Ground state of a quantum graph with two independent loops and three Dirichlet ends

The wires are CD, DG, FG, GH, CO of length 1; AB, BC, DE, DF, EF, BO, EO of length 2. On each, the Hamiltonian is −d²/dx². At an end marked O, ψ = 0. At the vertices A to H, ψ is continuous and its outgoing slopes add up to zero. Bound the lowest level λ₁.

Bounds are rounded outwards (lower ones down, upper ones up), and the tabulated energies are rounded up. Gaps come from the printed bounds.

The total length is 19, and cutting AB or GH would isolate a part from O, so rearrangement onto an interval with one free end gives λ₁ ≥ π²/1444 ≥ 0.00683.

The torsion function w solves −w″ = 1. Its vertex values, named after the vertices, obey Σ(own − neighbour's)/ℓ = Σℓ/2, summed over a vertex's wires, of lengths ℓ:

A − B = 2
−A + 3B − C = 6
−B + 5C − 2D = 4
−2C + 6D − E − F − 2G = 6
−D + 3E − F = 6
−D − E + 4F − 2G = 5
−2D − 2F + 6G − 2H = 3
−2G + 2H = 1

So (A, B, C, D, E, F, G, H) = (2408, 1908, 1816, 3086, 2710, 3544, 3565, 3690)/250.

wire | ℓ | w, with x from the first end | maximum | ∫w | ∫w²
AB | 2 | 1204/125 − x²/2 | 9.632 at A | 17.931 | 161.5
BC | 2 | 954/125 + 102x/125 − x²/2 | 7.965 at x = 102/125 | 15.563 | 121.2
CD | 1 | 908/125 + 279x/50 − x²/2 | 12.34 at D | 9.887 | 99.9
DE | 2 | 1543/125 + 31x/125 − x²/2 | 12.37 at x = 31/125 | 23.851 | 284.8
DF | 2 | 1543/125 + 479x/250 − x²/2 | 14.18 at x = 479/250 | 27.187 | 370.2
DG | 1 | 1543/125 + 302x/125 − x²/2 | 14.26 at G | 13.385 | 179.5
EF | 2 | 271/25 + 667x/250 − x²/2 | 14.18 at F | 25.683 | 331.7
FG | 1 | 1772/125 + 73x/125 − x²/2 | 14.35 at x = 73/125 | 14.301 | 204.5
GH | 1 | 713/50 + x − x²/2 | 369/25 at H | 14.593 | 213.0
BO | 2 | 954/125 − 352x/125 − x²/2 | 7.632 at B | 8.299 | 44.2
CO | 1 | 908/125 − 1691x/250 − x²/2 | 7.264 at C | 3.715 | 18.2
EO | 2 | 271/25 − 221x/50 − x²/2 | 271/25 at E | 11.507 | 85.8

For a positive function, the least value of −w″/w is a lower bound (Barta), so λ₁ ≥ 1/max w ≥ 0.06775. As a trial state, w gives λ₁ ≤ ∫w/∫w² ≈ 185.90/2114.5, at most 0.08792.

A bound on λ₂ comes from the trace of the Green function. Between vertices it is the inverse R of the conductance matrix, and 250R has the lower triangle

A: 792
B: 292 292
C: 84 84 168
D: 64 64 128 288
E: 40 40 80 180 300
F: 56 56 112 252 220 408
G: 60 60 120 270 200 330 425
H: 60 60 120 270 200 330 425 675

Setting ψ = 0 at all vertices lowers no level, and reduces Σ1/λₙ by T = Σℓ(Rᵤᵤ + Rᵤᵥ + Rᵥᵥ)/3 = (2752 + 1088 + 584 + 1536 + 1896 + 983 + 1856 + 1163 + 1525 + 584 + 168 + 600)/750 = 2947/150. It leaves the lowest levels π²/4 and π²/4. So 1/λ₁ ≤ T + 4/π², or λ₁ ≥ 0.04987, and 1/λ₂ ≤ T + 8/π² − 1/0.08792, or λ₂ ≥ 0.11.

The energy of w is 185.90/2114.5 ≈ 0.08792, and its variance is 19/2114.5 − 0.08792² ≈ 0.001256. Temple's bound is 0.08792 − 0.001256/(0.11 − 0.08792), so λ₁ ≥ 0.03103, no better than Barta's 0.06775. Each further step solves −v″ = w and replaces w by v. The table gives its energy and variance, and Temple's bound both with λ₂ ≥ 0.11 and with λ₂ ≥ 0.207, which an exact count of levels proves.

step | upper | variance | lower, with 0.11 | with 0.207 | smaller gap/upper | time so far
1 | 0.08792 | 0.001256 | 0.03103 | 0.07737 | 12% | <1 ms
2 | 0.085505 | 5.14×10⁻⁵ | 0.08340 | 0.08508 | 0.50% | 2 ms
3 | 0.0851722 | 8.2×10⁻⁶ | 0.084841 | 0.085104 | 0.080% | 4 ms
4 | 0.085117 | 1.38×10⁻⁶ | 0.085061 | 0.085105 | 0.014% | 5 ms